Is there a gap in a four-state chain with the moves 01 ↔ 10 ↔ 20, 03 ↔ 30 and 13 ↔ 31?

Each site of an infinite chain has the states |0⟩, |1⟩, |2⟩, |3⟩, and H = Σhᵢ, where hᵢ acts on 2 consecutive sites as P₁ + P₂ + P₃ + P₄, with orthogonal projectors on
P₁: |01⟩ − |10⟩ + |20⟩
P₂: 2|03⟩ − 3|30⟩
P₃: |13⟩ + |31⟩
P₄: |11⟩
Bound Δ, the infimum of the positive spectrum over all finite defects and domain walls between zero-energy states.

Lower bounds on the levels εₘ are rounded down.

The moves conserve the counts N(1) + N(2) and N(3). Up to period 3, the repeating patterns on which no term acts are 0, 2, 3, 12, 23, 122, 223 and 233.

On 3 sites, h₁+h₂ splits the strings on which it acts into connected classes:
001 010 020 100 200: [[1,−1,1,0,0], [−1,2,−1,−1,1], [1,−1,1,0,0], [0,−1,0,1,−1], [0,1,0,−1,1]]/3, eigenvalues 0 (×3), 2/3, 4/3
003 030 300 (and 1 more with this spectrum): [[4,−6,0], [−6,13,−6], [0,−6,9]]/13, eigenvalues 0, 7/13, 19/13
011 101 110 120 201 210 220: [[4,−1,0,0,1,0,0], [−1,2,−1,1,−1,0,0], [0,−1,4,−1,0,0,0], [0,1,−1,1,0,0,0], [1,−1,0,0,2,−1,1], [0,0,0,0,−1,1,−1], [0,0,0,0,1,−1,1]]/3, characteristic polynomial x²(x − 1)(3x² − 6x + 1)(9x² − 18x + 7), eigenvalues 0 (×2), (3 − √6)/3, (3 − √2)/3, 1, (3 + √2)/3, …
012 102 202: [[1,−1,1], [−1,1,−1], [1,−1,1]]/3, eigenvalues 0 (×2), 1
the 9 strings connected to 013: characteristic polynomial x²(x − 1)(78x² − 156x + 61)(1014x⁴ − 4056x³ + 5018x² − 1924x + 153), eigenvalues 0 (×2), 0.107, 0.497, (78 − √1326)/78, 1, …
032 302 (and 2 more with this spectrum): [[4,−6], [−6,9]]/13, eigenvalues 0, 1
111: 2
112 (and 1 more with this spectrum): 1
113 131 311: [[3,1,0], [1,2,1], [0,1,3]]/2, eigenvalues 1/2, 3/2, 2
133 313 331: [[1,1,0], [1,2,1], [0,1,1]]/2, eigenvalues 0, 1/2, 3/2

Lower bounds. Let εₘ be the least nonzero level of m consecutive terms with open ends. Terms more than 1 apart commute, so their products are ≥ 0, and ‖h‖ ≤ 1. Squaring the block and adding its translates, as Knabe did, then gives Δ ≥ (mεₘ − 1)/(m − 1), which no length below makes positive. A semidefinite program also looks for a γ for which H² − γH splits into positive m-term pieces and positive distant products, so Δ ≥ γ.
m | largest matrix | εₘ ≥ | in the class of | unknowns in the program | γ | seconds
2 | 9 | 0.1067 | 013 | 4 | fails (≈ −0.77) | 0.03
3 | 28 | 0.0658 | 0113 | 68 | fails (≈ −0.13) | 0.1
4 | 85 | 0.0496 | 00113 | – | not run | 0.1
5 | 294 | 0.0370 | 001113 | – | not run | 0.6

Upper bounds. H maps a finite defect in such patterns only to other shapes and positions of it, and any positive level among these is at least Δ (z is the Bloch phase per step, tried at ±1). A search of hundreds of defects for low levels gave these examples:
- …000 1 000… and …000 2 000… form a closed class, which travels in steps of 1. On it 3H = [[2−z−z⁻¹,1−z⁻¹], [1−z,1]]. At z = 1 there is 1 zero mode, and the next level is 1/3.
- …000 3 000… only hops, in steps of 1. On it 13H = 13 − 6z − 6z⁻¹. At z = 1 this is 1/13.
- …333 1 333… only hops, in steps of 1. On it 2H = 2 + z + z⁻¹. Its rank is 0 at z = −1 but 1 at z = 1. So a band rises continuously from zero, as about 0.50 times the squared change in wave number.

Hence Δ = 0, and no block of any length could give a positive bound.